Slowest relaxation of a stirred mixture of 4 species

N particles react by
A + B ⇌ A + C, k = 6 forward, 4 back
A + D ⇌ 2B, k = 8 forward, 6 back
A + D ⇌ B + C, k = 4 forward, 2 back
A + D ⇌ 2C, k = 6 forward, 2 back
2B ⇌ B + C, k = 3 forward, 2 back
B + C ⇌ 2C, k = 6 forward, 4 back
B + D ⇌ C + D, k = 6 forward, 4 back
at rates k·nn′/N, or k·n(n − 1)/N for like reactants. Bound the master equation's least nonzero decay rate Δ, over all compositions, as N → ∞.

All bounds are rounded outwards (lower ones down, upper ones up).

Write dp/dt = −Hp/N. Detailed balance holds at A:B:C:D = 1:2:3:3, so H is similar to a sum of positive terms hᵢⱼ, one for each pair of particles. It conserves n(B) + n(C) + 2n(D). Two particles: H = [[6,−4], [−6,4]] on AB,AC; H = [[18,−12,−2,−4], [−8,18,−2,0], [−4,−6,10,−8], [−6,0,−6,12]] on AD,BB,BC,CC; H = [[6,−4], [−6,4]] on BD,CD; and H = 0 on any other pair. So a pair term has norm at most 28.745.

Upper bounds. The fractions obey a′ = −18ad + 6b² + 2bc + 2c², b′ = −6ab + 4ac + 20ad − 15b² − 6bc − 6bd + 4c² + 4cd, c′ = 6ab − 4ac + 16ad + 3b² + 2bc + 6bd − 8c² − 4cd, d′ = −18ad + 6b² + 2bc + 2c². Near an equilibrium, linear observables are eigenfunctions up to an error of order 1/√N, so each nonzero eigenvalue x of the linearized dynamics is at least Δ. Among the species present, its matrix is minus the Jacobian. For absent species it is instead minus the rate matrix of one such particle in that background, which counts as lost when a reaction leaves two of them. A search for equilibria with low x gave these examples. By composition A:B:C:D,
1:0:0:0 has [[0,0,0,0], [0,6,−4,0], [0,−6,4,0], [0,0,0,18]], x²(x − 10)(x − 18) = 0, so Δ ≤ 10.
0:0:0:1 has [[18,0,0,0], [0,6,−4,0], [0,−6,4,0], [0,0,0,0]], x²(x − 10)(x − 18) = 0, so Δ ≤ 10.
4:4:6:3 has [[54,−60,−32,72], [−60,198,−52,−80], [−48,−78,116,−64], [54,−60,−32,72]]/17, x²(289x² − 7480x + 46492) = 0, so Δ ≤ (220 − 6√53)/17 ≤ 10.38.
1:2:3:3 has [[54,−30,−16,18], [−60,102,−28,−20], [−48,−42,60,−16], [54,−30,−16,18]]/9, x²(81x² − 2106x + 13184) = 0, so Δ ≤ (117 − √505)/9 ≤ 10.51.
1:4:6:12 has [[216,−60,−32,18], [−240,234,−76,−20], [−192,−114,140,−16], [216,−60,−32,18]]/23, x²(529x² − 13984x + 89356) = 0, so Δ ≤ (304 − 6√85)/23 ≤ 10.82.

Lower bounds. H² sums products of pair terms that coincide (≥ 0), share one particle (T) or are disjoint (R ≥ 0). If T + tR ≥ κH for n particles and some fixed t, averaging over the n-subsets of N particles gives T + tR(n − 3)/(N − 3) ≥ κH(N − 2)/(n − 2). For large N the left side is at most H², so Δ ≥ κ/(n − 2). For n = 3, κ is the least generalized eigenvalue away from the zero mode. On the classes of connected states on which H acts, leaving out repeated spectra:
AAB,AAC: H = [[12,−8], [−12,8]], T = [[120,−80], [−120,80]], κ = 10
AAD,ABB,ABC,ACC: H = [[36,−12,−2,−4], [−16,30,−6,0], [−8,−18,20,−16], [−12,0,−12,20]], T = [[648,−336,16,−88], [−448,648,−188,112], [64,−564,448,−368], [−264,252,−276,344]], 85κ³ − 4602κ² + 77772κ − 412456 = 0, κ = 11.09
ABD,ACD,BBB,BBC,BCC,CCC: H = [[30,−8,−36,−4,−4,0], [−12,26,0,−12,−4,−12], [−8,0,54,−4,0,0], [−4,−8,−18,38,−12,0], [−6,−4,0,−18,32,−24], [0,−6,0,0,−12,36]], T = [[752,−320,−1692,56,−64,192], [−480,424,648,−228,120,−336], [−376,96,1980,−256,32,0], [56,−152,−1152,1076,−552,240], [−96,120,216,−828,1016,−1104], [144,−168,0,180,−552,1008]], κ = 6.215
So Δ ≥ 6.21.
For n = 4, t = 1, κ is the least generalized eigenvalue away from the zero mode. On the classes of connected states on which H acts, leaving out repeated spectra:
AAAB,AAAC: H = [[18,−12], [−18,12]], T + R = [[360,−240], [−360,240]], κ = 20
AAAD,AABB,AABC,AACC: H = [[54,−12,−2,−4], [−24,42,−10,0], [−12,−30,30,−24], [−18,0,−18,28]], T + R = [[1944,−672,32,−176], [−1344,1680,−552,288], [192,−1656,1288,−1024], [−792,648,−768,912]], 91κ³ − 9490κ² + 312160κ − 3236832 = 0, κ = 21.76
AABD,AACD,ABBB,ABBC,ABCC,ACCC: H = [[54,−12,−36,−4,−4,0], [−18,48,0,−12,−4,−12], [−16,0,72,−8,0,0], [−8,−16,−36,54,−20,0], [−12,−8,0,−30,46,−36], [0,−12,0,0,−18,48]], T + R = [[2704,−1008,−3132,136,−168,288], [−1512,1864,1080,−612,168,−696], [−1392,320,4572,−824,176,0], [272,−816,−3708,3100,−1584,768], [−504,336,1188,−2376,2752,−2688], [432,−696,0,576,−1344,2328]], κ = 20.10
the 9 states connected to AADD: κ = 15.31
So Δ ≥ 7.65.

Lower bounds on Δ as n grows. Knabe's version uses only the n-particle gap ε and the pair term's norm, and the other columns are κ/(n − 2):
n | largest matrix | gap ε of H ≥ | Knabe (ε − 28.745)/(n − 2) | t = 0 | t = 1 | t = 100 | seconds
3 | 6 | 20 | none | 6.21 | 6.21 | 6.21 | 0.05
4 | 9 | 30 | 0.6275 | 6.65 | 7.65 | 9.10 | 0.06
5 | 12 | 40 | 3.75 | 6.98 | 8.52 | 9.65 | 0.08
7 | 20 | 60 | 6.251 | 7.35 | 9.37 | 10 | 0.1
10 | 36 | 90 | 7.65 | 7.61 | 9.79 | 10 | 0.2
15 | 72 | 140 | 8.55 | 7.79 | 10 | 10 | 0.9
25 | 182 | 239.9 | 9.18 | 7.93 | 9.99999 | 9.99999 | 2

So Δ = 10 exactly. A worst state (uncertified) at n = 25, t = 100 has mean composition 96:2:2:≈0%, against 100:0:0:0% for the nearest tied best equilibrium above.